CH₃⁸⁺ as a square: a two-sided bound from Temple's inequality, with the next level bounded by Sturmians

An electron moves around these fixed nuclei, with positions (x, y, z) in bohr:
  1: charge 6 at (0.004, 0.004, 0)
  2: charge 1 at (−0.396, 0.004, 0)
  3: charge 1 at (−0.396, −0.396, 0)
  4: charge 1 at (0.004, −0.396, 0)
E is the ground-state energy. In atomic units, without the constant repulsion between the nuclei, H = −∇²/2 + V, where V is the sum over the nuclei of −(charge)/(distance from the nucleus). Write Δ for ∇².
A variational calculation with many Gaussians gives E ≈ −24.801 (computed). It guides the search, but the proof does not rely on it. The task is to bound E from both sides, without a basis set. Proved bounds are rounded outwards at each step, and the window comes from the printed bounds.

Let E₁ be the next level among states that are even in z, as the lowest one is. On these states (H − E)(H − E₁) ≥ 0, as no level lies between. For a trial state with mean ⟨H⟩ < E₁ and variance σ² = ⟨H²⟩ − ⟨H⟩², that gives
  ⟨H⟩ − σ²/(E₁ − ⟨H⟩) ≤ E ≤ ⟨H⟩ (Temple's inequality).
E₁ may be replaced by a proved lower bound that is still above ⟨H⟩, but not by a variational estimate, which is too high. So first bound E₁ from below.

Let T = (k² − ∇²)/2. By the Birman–Schwinger principle, H has as many levels below −k²/2 as −kT⁻¹V has eigenvalues above k. For one nucleus of charge Z, that operator's eigenvalues are Z/n, and its eigenfunctions are the Sturmians of shell n, which are hydrogen-like orbitals that all have the exponent k. Keep the shells n ≤ N on each nucleus, and raise its other eigenvalues to Z/(N + 1). In the inner product ⟨f|T|g⟩, that gives
  −kT⁻¹V ≤ C + F,
where the number C is the sum of Z/(N + 1) over the nuclei, and F is the sum of Z(1/n − 1/(N + 1)) times the projection on each shell that is kept. F has finite rank, so its eigenvalues are those of a small matrix of the Sturmians' overlaps. These are polynomials times exponentials, such as (1 + kR) exp(−kR) for two 1s Sturmians a distance R apart. If C plus F's second largest eigenvalue on these states is at most k, then E₁ ≥ −k²/2. Each step tries one more shell on each group of nuclei, up to N = 3, and keeps the best if it gains enough. Here are the smallest such k, rounded up, as shells are added, where N is listed for the groups of nuclei {1}, {2, 4} and {3}:
  N | size of the matrix | C | k | F's two largest eigenvalues | −k²/2, rounded down
  1, 1, 1 | 4 | 4.500 | 5.15 | 3.216, 0.645 | −13.3
  2, 1, 1 | 7 | 3.500 | 4.97 | 4.234, 1.467 | −12.4 (kept)
  1, 2, 1 | 10 | 4.167 | 5 | 3.457, 0.830 | −12.5
  1, 1, 2 | 7 | 4.333 | 5.11 | 3.290, 0.767 | −13.1
  3, 1, 1 | 13 | 3.000 | 4.96 | 4.735, 1.956 | −12.4
  2, 2, 1 | 13 | 3.167 | 4.81 | 4.488, 1.639 | −11.6 (kept)
  2, 1, 2 | 10 | 3.333 | 4.9 | 4.319, 1.561 | −12.1
One more step, not shown, raises the bound by less than 5% of its distance from the computed E, so it is not kept. At k = 4.81, the condition was verified in interval arithmetic, which proves E₁ ≥ −11.6.

Terms that are alike share a coefficient, and are written as sums:
  Σ is over all the nuclei
  Σ_A is over nucleus 1
  Σ_K is over the pairs (1, 2) and (1, 4), 0.40 apart
  Σ_L is over the pairs (2, 3) and (4, 3), 0.40 apart
  Σ_M is over the pair (1, 3), 0.57 apart
  Σ_N is over the pair (2, 4), 0.57 apart
  Σ_U is over the triple (1, 2, 4)
Inside a sum, a, b and d are the electron's distances from the first, second and third nucleus. So |∇a| = 1 and Δa = 2/a, and c = ∇a·∇b is the cosine of the angle between the directions to the two nuclei. Also r² = x² + y² + z².

Now take ψ = P, with P a combination of Slater-like functions, so that Hψ = VP − ΔP/2. The variance is the mean square of Hψ/ψ − ⟨H⟩, the deviation of the local energy. The tables of regions show where that is large, but do not steer the search. Each round scans a fixed list of functions, with exponents and constants sized from the variational calculation, skipping any that are nearly combinations of those in use. Of the candidates that do not raise ⟨H⟩ too far, it keeps the one that gives the least σ². The others shown are sampled afterwards, favouring a low σ² or ⟨H⟩ but leaving out near-ties with the one kept. These rounds are only computed, and the last state is then treated rigorously.

Using the computed E, draw an exponent at random near 0.9√(−2E), and round it. Start with equal orbitals on all the nuclei, P = Σ(exp(−6.2a)).
Then ⟨H⟩ ≈ −17.0 and σ² ≈ 410. Temple's correction is about 410/5.4 ≈ 76.

Round 1. The variance comes from these regions:
  region | probability | share of σ² | mean deviation there
  within 0.1 of nucleus 1 | 3% | 5% | −25
  within 0.1 of nucleus 2 or 4 | 5% | 50% | 44
  within 0.1 of nucleus 3 | 3% | 27% | 48
  in between | 67% | 16% | −3
  over 0.3 from every nucleus | 22% | 2% | −5
Some of the candidates have these Laplacians:
  f = Σ_M(exp(−6.2a)/(0.2 + b)), Δf = Σ_M((−12.4/(a(0.2 + b)) + 38.44/(0.2 + b) − 2/(b(0.2 + b)²) + 12.4c/(0.2 + b)² + 2/(0.2 + b)³) exp(−6.2a)).
  f = Σ_A(exp(−6.2a)), Δf = Σ_A((38.44 − 12.4/a) exp(−6.2a)).
  f = Σ_A(a exp(−6.2a)), Δf = Σ_A((2/a − 24.8 + 38.44a) exp(−6.2a)).
  f = Σ_K(exp(−6.2a)/(0.5 + b)), Δf = Σ_K((−12.4/(a(0.5 + b)) + 38.44/(0.5 + b) − 2/(b(0.5 + b)²) + 12.4c/(0.5 + b)² + 2/(0.5 + b)³) exp(−6.2a)).
  f = Σ_L((b − a) exp(−6.2b)), Δf = Σ_L((−2/a + 2/b − 12.4(b − a)/b + 12.4(c − 1) + 38.44(b − a)) exp(−6.2b)).
  f = exp(−6.2√(0.05 + r²)), Δf = (38.44r²/(0.05 + r²) + 6.2r²/((0.05 + r²)√(0.05 + r²)) − 18.6/√(0.05 + r²)) exp(−6.2√(0.05 + r²)).
With the coefficients that minimize σ² for each of the 90 candidates, the results include:
  function | its coefficient | ⟨H⟩ | σ²
  Σ_M(exp(−6.2a)/(0.2 + b)) | 42 | −24.33 | 27.5
  Σ_A(exp(−6.2a)) | 46 | −24.70 | 3.64
  Σ_A(a exp(−6.2a)) | 9.5 | −19.55 | 268
  Σ_K(exp(−6.2a)/(0.5 + b)) | 34 | −24.68 | 7.43
  Σ_L((b − a) exp(−6.2b)) | 0.74 | −18.08 | 333
  exp(−6.2√(0.05 + r²)) | 10 | −22.71 | 187
Keep Σ_A(exp(−6.2a)). Rounded, P = Σ(exp(−6.2a)) + 50 Σ_A(exp(−6.2a)).
Then ⟨H⟩ ≈ −24.69 and σ² ≈ 3.7. Temple's correction is about 3.7/13 ≈ 0.28.

Round 2. The variance comes from these regions:
  region | probability | share of σ² | mean deviation there
  within 0.1 of nucleus 1 | 12% | 24% | 1.6
  within 0.1 of nucleus 2 or 4 | 1% | 3% | −3.5
  within 0.1 of nucleus 3 | under 0.5% | 4% | 9
  in between | 66% | 56% | −0.6
  over 0.3 from every nucleus | 21% | 13% | 1.0
Some of the candidates have these Laplacians:
  f = Σ_N(exp(−3.1a − 3.1b)), Δf = Σ_N((−6.2/a − 6.2/b + 19.22(1 + c)) exp(−3.1a − 3.1b)).
  f = Σ_M(ab exp(−3.1a − 3.1b)), Δf = Σ_M((2a/b + 2b/a − 6.2a(2 + c) − 6.2b(2 + c) + 2c + 19.22ab(1 + c)) exp(−3.1a − 3.1b)).
  f = Σ_M((a² − b²) exp(−20a)), Δf = Σ_M((−120a + 40b²/a + 400a² − 400b² + 80bc) exp(−20a)).
  f = Σ_M(b² exp(−6.2a)), Δf = Σ_M((6 − 12.4b²/a + 38.44b² − 24.8bc) exp(−6.2a)).
With the coefficients that minimize σ² for each of the 89 candidates, the results include:
  function | its coefficient | ⟨H⟩ | σ²
  Σ_N(exp(−3.1a − 3.1b)) | 81 | −24.750 | 1.63
  Σ_M(ab exp(−3.1a − 3.1b)) | 14 | −24.688 | 3.41
  Σ_M((a² − b²) exp(−20a)) | 2.7 | −24.696 | 2.89
  Σ_U(exp(−2.1a − 2.1b − 2.1d)) | 32 | −24.759 | 0.997
  Σ_M(b² exp(−6.2a)) | −12 | −24.770 | 2.33
Keep Σ_U(exp(−2.1a − 2.1b − 2.1d)). Rounded, P = Σ(exp(−6.2a)) + 110 Σ_A(exp(−6.2a)) + 30 Σ_U(exp(−2.1a − 2.1b − 2.1d)).
Then ⟨H⟩ ≈ −24.759 and σ² ≈ 1.0. Temple's correction is about 1.0/13 ≈ 0.077.
One more round finds a smaller σ², but it is below the search's preset floor on σ², so that state is not kept, and the search stops.

For the last state kept, integration with interval arithmetic on boxes, with separate bounds at the nuclei and far away, gives −24.7645 ≤ ⟨H⟩ ≤ −24.7529 and σ² ≤ 1.02. Temple's correction is at most 1.02/13.1 ≤ 0.0779, which proves −24.8424 ≤ E ≤ −24.7529, a window of 0.090.